Enclosing the natural occupation numbers of FBeCl

FBeCl is linear, in the order F–Be–Cl along z. It has F–Be = 1.39 Å and Be–Cl = 1.81 Å. Ĥ is the Coulomb Hamiltonian of 16 electrons (14 more are frozen) in 11 orbitals: 6σ² 7σ² 8σ² 2π⁴ 9σ² 3π⁴ of Hartree–Fock (RHF) in cc-pVDZ, and the lowest 3 of the 4 virtual combinations closest to the ANO-RCC-MB space. Its rounded integrals define a finite-basis problem, not the continuum one. Energies are in mEh, with totals counted from E(RHF) = −573.744 Eh. The Fock levels are 6σ −1566 (86% on F), 7σ −1094 (83% on Cl), 8σ −692 (96% on F), 2π −641 (94% on F), 9σ −555 (89% on Cl), 3π −482 (94% on Cl), 4π 179 (89% on Be) and 10σ 193 (81% on Be). Percentages are uncertified weights of orbitals on atoms and, below, of vectors in excitations i → a of the RHF determinant (only the largest are listed).

ψ is the lowest of 2377 ¹A₁ states (in C₂v), and n₁ ≥ … ≥ n₁₁ are the eigenvalues of its spin-summed one-electron density matrix. Given sharp floors L under its energy and β under the next level, bound them from the energies E and occupations of trial states φ: Ritz vectors in the Hartree–Fock determinant's Krylov spaces. Bounds are rounded outwards. Widths are taken from the printed bounds; other table entries, intermediate steps and diagnostics use unrounded values.

As an exception, sums of occupations come from their rounded bounds. The margin (±) from Weyl's inequality is rounded up.

The second ¹A₁ level (93% 3π → 4π), rounded down, is β = 359. A verified Cholesky factorization of Ĥ − β plus a rank-one term proves that only ψ lies below it (this step needs the whole matrix, and is not timed below). A converged Temple bound gives L ≈ −21.09044. By Eckart, the angle between φ and ψ has sin²θ ≤ (E − L)/(β − L). Half of any orbital's occupation is a probability, sin²α, and no measurement separates two states by more than their angle, so α moves by at most θ. By min–max this holds for each n_k.

Krylov 4 lies 0.78714 above L, so θ ≤ arcsin √(0.78714/380.090) ≈ 0.04553. Its n₉ = 0.0103 has α = 0.0719, so ψ's lies between 2 sin²(0.0719 − θ) and 2 sin²(0.0719 + θ), in [0.001, 0.028]. Its n₈ = 1.99357 has α = 1.5140, so ψ's lies between 2 sin²(1.5140 − θ) and 2 sin²(1.5140 + θ), in [1.979, 2]. Weyl's inequality with the trace distance gives only n₉ = 0.0103 ± 0.0911, which does not even prove it positive. The last column divides by the uncertified true n₉ = 0.0114.
φ | dimension | ms to find φ | E − L | θ ≤ | true θ (uncertified) | n₈ of φ | of ψ | n₉ of φ | of ψ | width/n₉
RHF | 1 | <0.1 | 21.1 | 0.238 | 0.14 | 2 | [1.889, 2] | 0 | [0, 0.111] | 9.7
Krylov 2 | 2 | 14 | 4.35 | 0.108 | 0.069 | 1.9960 | [1.954, 2] | 0.0066 | [0, 0.054] | 4.7
Krylov 4 | 4 | 33 | 0.787 | 0.0456 | 0.034 | 1.9936 | [1.979, 2] | 0.0103 | [0.001, 0.028] | 2.4
Krylov 6 | 6 | 53 | 0.218 | 0.0240 | 0.016 | 1.9928 | [1.985, 1.998] | 0.0113 | [0.005, 0.020] | 1.3
Krylov 8 | 8 | 74 | 0.0380 | 0.0101 | 0.0063 | 1.9928 | [1.9901, 1.9950] | 0.0114 | [0.0085, 0.0147] | 0.54
Krylov 12 | 12 | 120 | 0.00154 | 0.00202 | 0.0016 | 1.9930 | [1.99253, 1.99349] | 0.0114 | [0.0108, 0.0121] | 0.11
Krylov 16 | 16 | 160 | 0.000112 | 0.000542 | 0.00035 | 1.9930 | [1.99289, 1.99315] | 0.0114 | [0.01126, 0.01160] | 0.030

With Krylov 16's θ ≤ 0.000542:
occupation | φ's natural orbital | in φ | α | in ψ
n₁ | 79% 6σ | 1.99993 | 1.56478 | [1.999913, 1.999941]
n₂ | 87% 7σ | 1.99984 | 1.56195 | [1.999823, 1.999863]
n₃ | 77% 8σ | 1.99615 | 1.52688 | [1.99604, 1.99624]
n₄, n₅ | 100% 3π | 1.99532 | 1.52243 | [1.99521, 1.99543]
n₆, n₇ | 100% 2π | 1.99342 | 1.51340 | [1.99329, 1.99355]
n₈ | 85% 9σ | 1.99302 | 1.51169 | [1.99289, 1.99315]
n₉, n₁₀ | 100% 4π | 0.01143 | 0.07567 | [0.01126, 0.01160]
n₁₁ | 100% 10σ | 0.01071 | 0.07325 | [0.01055, 0.01088]

The weak occupations, from n₉ on, add up to [0.0330, 0.0341], while 16 less the others gives [0.0328, 0.0344]. Provably none lies between 0.02 and 1.98, a common rule for choosing active orbitals. Lowering L by 0.1 would widen n₉ to [0.0070, 0.0169], by 1 to [0.001, 0.033] and by 10 to [0, 0.110].

Varying Be–Cl, with new orbitals, Krylov 16 gives:
Be–Cl | E − L | β − L | θ ≤ | n₈ of φ | of ψ | n₉ of φ | of ψ
1.60 Å | 4.94×10⁻⁵ | 417 | 0.000345 | 1.9935 (2π) | [1.99339, 1.99356] | 0.0121 (4π) | [0.01202, 0.01224]
1.81 Å | 0.000112 | 380 | 0.000542 | 1.9930 (9σ) | [1.99289, 1.99315] | 0.0114 (4π) | [0.01126, 0.01160]
2.10 Å | 0.000245 | 338 | 0.000852 | 1.9863 (9σ) | [1.98597, 1.98654] | 0.0165 (10σ) | [0.01622, 0.01685]
2.40 Å | 0.000632 | 280 | 0.00151 | 1.9719 (9σ) | [1.9712, 1.9727] | 0.0302 (10σ) | [0.0295, 0.0310]
2.90 Å | 0.0103 | 191 | 0.00734 | 1.9181 (9σ) | [1.912, 1.924] | 0.0834 (10σ) | [0.077, 0.090]

So n₉ is lower at 1.81 Å than at any other value shown.